A Peierls distortion of the Hubbard model on the square lattice of plaquettes at n = 1

Spin-½ electrons move on an infinite two-dimensional lattice with sites A, B, C and D in each cell. Each cell's bonds, with the far end's cell offset in brackets, are of two types:
  α (in plaquettes): A–B, A–C, B–D, C–D, with t = 1
  β (between plaquettes): B–A(1,0), D–C(1,0), C–A(0,1), D–B(0,1), with t = 0.3
Each site has four bonds.

  H = −Σ_bonds t T_ij + Σ_sites (U/2) q_i²,

with T_ij = Σ_σ (c†_iσ c_jσ + h.c.) and q_i = n_i − 1. Here U = 3. There is n = 1 electron per site, and e is the ground-state energy per site. A static distortion multiplies t by 1 + u on A–B and C–D, and by 1 − u on A–C and B–D, at an elastic cost Ku² per site, with |u| ≤ 1. For which K does the minimum of Φ = e(u) + Ku² provably lie at u ≠ 0, and where?

Bounds on e, Φ and |u| are rounded outwards (lower ones down, upper ones up), and the limits on K down; a tiny safety margin can shift even round values. Gaps come from the printed numbers.

Lower bounds come from Anderson's argument. In a symmetry-averaged state equivalent terms have equal means, so one cell of H has the same mean as any cluster operator h with the same total coefficient for each type of term. That mean is at least the lowest level of h over all particle numbers, or the sum of these if several clusters share h. All sites are equivalent. At u ≠ 0 only the symmetries that keep the distortion count, so some types split. The coefficients are optimized on the sites A00 B00 D00 A10 (I) and C00 D00 A01 B01 (II), and then on B01 C10 D10 A11 B11 C11 D11 A21, there with T_ij and S_i·S_j allowed on further pairs (S_i the spin at i), in 5 s a point. Sites are named by position, so B10 is site B of cell (1,0). Upper bounds are from mean-field states or strips in matrix-product states of bond dimension up to 64. The gap between the two is given relative to the energy 0.620 that the undistorted trial state gains over uncorrelated sites, filled at random so as to minimize just the on-site terms. These have energy 0.

At u = 0, with sites numbered from 1 as listed, the coefficients on four sites round to
  h on I = −4(T_12 + T_23)/2 − 1.2 T_24 + 0.3(q_1² + q_3²)/2 + 5.72 q_2² − 0.02 q_4².
  h on II = 0, so it is unused.
With 0, 1, 2, … electrons the lowest levels are about 6.00, −1.08, −3.75, −3.836, −3.834, −3.836, −3.75, −1.08, 6.00 on I; 0.000, 0.000, 0.000, 0.000, 0.000, 0.000, 0.000, 0.000, 0.000 on II. The proved minima give e ≥ [−3.8362 − 0.0001]/4 ≥ −0.960. A separate certificate, not shown, has less rounded coefficients, and its own minima over all particle numbers give −0.959.

At u = 0.5, the coefficients on four sites round to
  h on I = −2.3 T_12 − T_23 − 0.6 T_24 + 1.22 q_1² + 3.87 q_2².
  h on II = −0.7(T_12 + T_34)/2 − 0.6(T_13 + T_24)/2 + 0.91(q_1² + q_2² + q_3² + q_4²)/4.
The levels are about 5.09, −0.30, −3.133, −3.173, −3.173, −3.173, −3.133, −0.30, 5.09 on I; 0.91, 0.03, −0.75, −0.93, −1.052, −0.93, −0.75, 0.03, 0.91 on II. The proved minima give e ≥ [−3.1729 − 1.0518]/4 ≥ −1.057.

The table's other lower bounds, including all those on 8 sites, come from separate certificates that are not shown. Unless stated otherwise, what follows uses the better lower bound in each row.
u | lower bound, 4 sites | lower bound, 8 sites | upper bound | gap
0 | −0.959 | −0.717 | −0.620 | 16%
0.1 | −0.984 | −0.727 | – | –
0.2 | −0.984 | −0.763 | −0.694 | 11%
0.3 | −0.993 | −0.821 | −0.767 | 8.7%
0.4 | −1.018 | −0.892 | −0.847 | 7.3%
0.5 | −1.057 | −0.970 | −0.932 | 6.1%
0.6 | −1.109 | −1.053 | −1.020 | 5.3%
0.8 | −1.245 | −1.227 | −1.211 | 2.6%
1 | −1.415 | −1.408 | – | –

The lattice distorts if some trial state has Φ below the lower bound at u = 0:
  u = 0.2: −0.694 is too high
  u = 0.3: (−0.717 + 0.767)/0.3² proves it for K < 0.555
  u = 0.4: (−0.717 + 0.847)/0.4² proves it for K < 0.812
  u = 0.5: (−0.717 + 0.932)/0.5² proves it for K < 0.860
  u = 0.6: (−0.717 + 1.020)/0.6² proves it for K < 0.841
  u = 0.8: (−0.717 + 1.211)/0.8² proves it for K < 0.771
So u ≠ 0 for every K < 0.860. The bound from four sites would reach K < 0.393. If the trial energy at u = 0 were exact, the limit would be 1.850.

A symmetry reverses u, and e is concave in u since H is linear in it. So between grid points e lies above the chords of the lower bounds. At K = 0.69 the best trial state has Φ ≤ −1.020 + 0.69 × 0.6² ≤ −0.771.
range of u | slope of the chord | Φ is at least | verdict
0 to 0.1 | −0.1 | −0.721 | excluded
0.1 to 0.2 | −0.36 | −0.736 | excluded
0.2 to 0.3 | −0.58 | −0.759 | excluded
0.3 to 0.4 | −0.71 | −0.782 | possible
0.4 to 0.5 | −0.78 | −0.798 | possible
0.5 to 0.6 | −0.83 | −0.805 | possible
0.6 to 0.8 | −0.87 | −0.806 | possible
0.8 to 1 | −0.905 | −0.786 | possible
Solving for the crossings, and rounding outwards, leaves 0.34 ≤ |u| ≤ 0.86.

At K = 0.47, u = 0.8 gives Φ ≤ −0.910, which leaves 0.7 ≤ |u| ≤ 1. At K = 1, u = 0.4 gives Φ ≤ −0.687, which leaves |u| ≤ 0.62. At K = 4, u = 0 gives Φ ≤ −0.620, which leaves |u| ≤ 0.19.